A Delsarte–Yudin test of the axes through an eigenspace embedding of the U3(3) graph as a ground state of (1 − r²)² on ℝP²⁰

N = 36 undirected axes in ℝ²¹ act as classical particles. Two at an angle θ have the distance r = sin θ. The energy E sums (1 − r²)² over all 630 pairs, and E₀ is its minimum. The candidate is the axes through the vertices of the U3(3) graph, which is distance-regular with intersection array {14, 9; 1, 6}, projected on the eigenspace 2 of its adjacency matrix and normalized.

Bounds are rounded outwards (lower ones down, upper ones up).

A vertex has 14, 21 others at graph distances 1, 2. The eigenvalue equation for the inner products t_i at distance i reads 14t₁ = 2, 1 + 4t₁ + 9t₂ = 2t₁, so they are 1/7, −1/7. Their squares sum to 12/7 over all vertices, which confirms the dimension 36/(12/7) = 21. For axes these inner products are squared.

With t = cos²θ, a pair has f(t) = t². The zonal polynomials of ℝP²⁰ are P₁ = (21t − 1)/20, P₂ = (575t² − 138t + 3)/440, P₃ = (1305t³ − 675t² + 75t − 1)/704, … Decimals are calculated from unrounded values, and then rounded.
t | partners n | f | P₁ | P₂ | P₃
1/49 | 35 | 1/2401 | −1/35 | 127/132055 | 479/1294139
So E/N = ½ Σ n f = 5/686. The candidate's structure factors S_k = 1 + Σ n P_k are S₁ = 0, S₂ = 3900/3773, S₃ = 187272/184877, so it's a 1-design. Any configuration's S_k are sums of squares, and for h = Σ c_k P_k,
2E/N = 36c₀ − h(1) + Σ n (f − h) + Σ_(k≥1) c_k S_k.
A bound needs h ≤ f and c₁, c₂, … ≥ 0.

Equality needs h to touch f at the candidate's value of t, tangentially. That takes degree 1, which the design's strength covers. At t = 1/49, f = 1/2401 and f′ = 2/49, so the tangent is h = 11/7203 + (40/1029) P₁. The slack f − h = (t − 1/49)² is nonnegative on [0, 1).

Hence E₀/N ≥ (36c₀ − h(1))/2 = (36 × 11/7203 − 97/2401)/2. Both slack sums vanish exactly on the candidate, so it is a ground state, and 0.00728862 ≤ E₀/N ≤ 0.00728863. Newton's products have no negative coefficient on P₁, P₂, …, so the proof works for every f with nonnegative derivatives: the candidate is universally optimal in Cohn and Kumar's sense.